Enclosing the natural occupation numbers of iodine monochloride

Iodine monochloride, ICl, has a bond of 2.35 Å, with z pointing from I to Cl. Ĥ is the Coulomb Hamiltonian of 10 electrons (32 more are frozen) in 8 orbitals: 9σ² 4π⁴ 5π⁴ of Hartree–Fock (RHF) in def2-TZVP (whose core potential replaces a further 28 electrons, not counted in the labels), and the span of their 3 most occupied MP2 natural virtuals. Its rounded integrals define a finite-basis problem, not the continuum one. Energies are in mEh, with totals counted from E(RHF) = −756.165 Eh. The Fock levels are 9σ −527, 4π −507, 5π −389, 10σ 73 and 6π 464. Percentages are uncertified weights of vectors in excitations i → a of the RHF determinant (only the largest are listed).

ψ is the lowest of 326 ¹A₁ states (in C₂v), and n₁ ≥ … ≥ n₈ are the eigenvalues of its spin-summed one-electron density matrix. Given sharp floors L under its energy and β under the next level, bound them from the energies E and occupations of trial states φ: Ritz vectors in the Hartree–Fock determinant's Krylov spaces. Bounds are rounded outwards. Widths are taken from the printed bounds; other table entries, intermediate steps and diagnostics use unrounded values.

As an exception, sums of occupations come from their rounded bounds. The margin (±) from Weyl's inequality is rounded up.

The second ¹A₁ level (63% 5π² → 10σ²), rounded down, is β = 309. A verified Cholesky factorization of Ĥ − β plus a rank-one term proves that only ψ lies below it (this step needs the whole matrix, and is not timed below). A converged Temple bound gives L ≈ −45.36345. By Eckart, the angle between φ and ψ has sin²θ ≤ (E − L)/(β − L). Half of any orbital's occupation is a probability, sin²α, and no measurement separates two states by more than their angle, so α moves by at most θ. By min–max this holds for each n_k.

Krylov 4 lies 0.32211 above L, so θ ≤ arcsin √(0.32211/354.363) ≈ 0.03016. Its n₆ = 0.0428 has α = 0.1467, so ψ's lies between 2 sin²(0.1467 − θ) and 2 sin²(0.1467 + θ), in [0.027, 0.062]. Its n₅ = 1.9565 has α = 1.4228, so ψ's lies between 2 sin²(1.4228 − θ) and 2 sin²(1.4228 + θ), in [1.937, 1.973]. Weyl's inequality with the trace distance gives only n₆ = 0.0428 ± 0.0603, which does not even prove it positive. The last column divides by the uncertified true n₆ = 0.0470.
φ | dimension | ms to find φ | E − L | θ ≤ | true θ (uncertified) | n₅ of φ | of ψ | n₆ of φ | of ψ | width/n₆
RHF | 1 | <0.1 | 45.4 | 0.366 | 0.20 | 2 | [1.743, 2] | 0 | [0, 0.257] | 5.5
Krylov 2 | 2 | 0.7 | 4.30 | 0.111 | 0.066 | 1.9733 | [1.899, 2] | 0.0232 | [0, 0.094] | 2.0
Krylov 4 | 4 | 1 | 0.322 | 0.0302 | 0.019 | 1.9565 | [1.937, 1.973] | 0.0428 | [0.027, 0.062] | 0.74
Krylov 6 | 6 | 2 | 0.0336 | 0.00974 | 0.0079 | 1.9538 | [1.947, 1.960] | 0.0468 | [0.041, 0.053] | 0.26
Krylov 8 | 8 | 2 | 0.00561 | 0.00398 | 0.0033 | 1.9540 | [1.9515, 1.9564] | 0.0469 | [0.0445, 0.0494] | 0.10

With Krylov 8's θ ≤ 0.00398:
occupation | φ's natural orbital | in φ | α | in ψ
n₁, n₂ | 59% 4π | 1.9963 | 1.5278 | [1.9955, 1.9970]
n₃, n₄ | 59% 5π | 1.9878 | 1.4926 | [1.9865, 1.9890]
n₅ | 100% 9σ | 1.9540 | 1.4185 | [1.9515, 1.9564]
n₆ | 100% 10σ | 0.0469 | 0.1538 | [0.0445, 0.0494]
n₇, n₈ | 100% 6π | 0.0155 | 0.0881 | [0.0141, 0.0169]

The weak occupations, from n₆ on, add up to [0.072, 0.084], while 10 less the others gives [0.071, 0.085]. Between 0.02 and 1.98, a common rule for choosing active orbitals, lie n₅ to n₆, and provably no others. Lowering L by 0.1 would widen n₆ to [0.037, 0.058], by 1 to [0.020, 0.085] and by 10 to [0, 0.199].

Varying I–Cl, with new orbitals, Krylov 8 gives:
I–Cl | E − L | β − L | θ ≤ | n₅ of φ | of ψ | n₆ of φ | of ψ
2.00 Å | 0.000948 | 504 | 0.00138 | 1.9746 (9σ) | [1.9740, 1.9753] | 0.0257 (10σ) | [0.0250, 0.0264]
2.35 Å | 0.00561 | 354 | 0.00398 | 1.9540 (9σ) | [1.9515, 1.9564] | 0.0469 (10σ) | [0.0445, 0.0494]
2.70 Å | 0.0306 | 204 | 0.0123 | 1.9035 (9σ) | [1.892, 1.914] | 0.0988 (10σ) | [0.088, 0.110]
3.20 Å | 0.280 | 81 | 0.0590 | 1.7301 (9σ) | [1.644, 1.806] | 0.2744 (10σ) | [0.198, 0.361]

So n₆ rises at each step from 2.00 Å to 3.20 Å.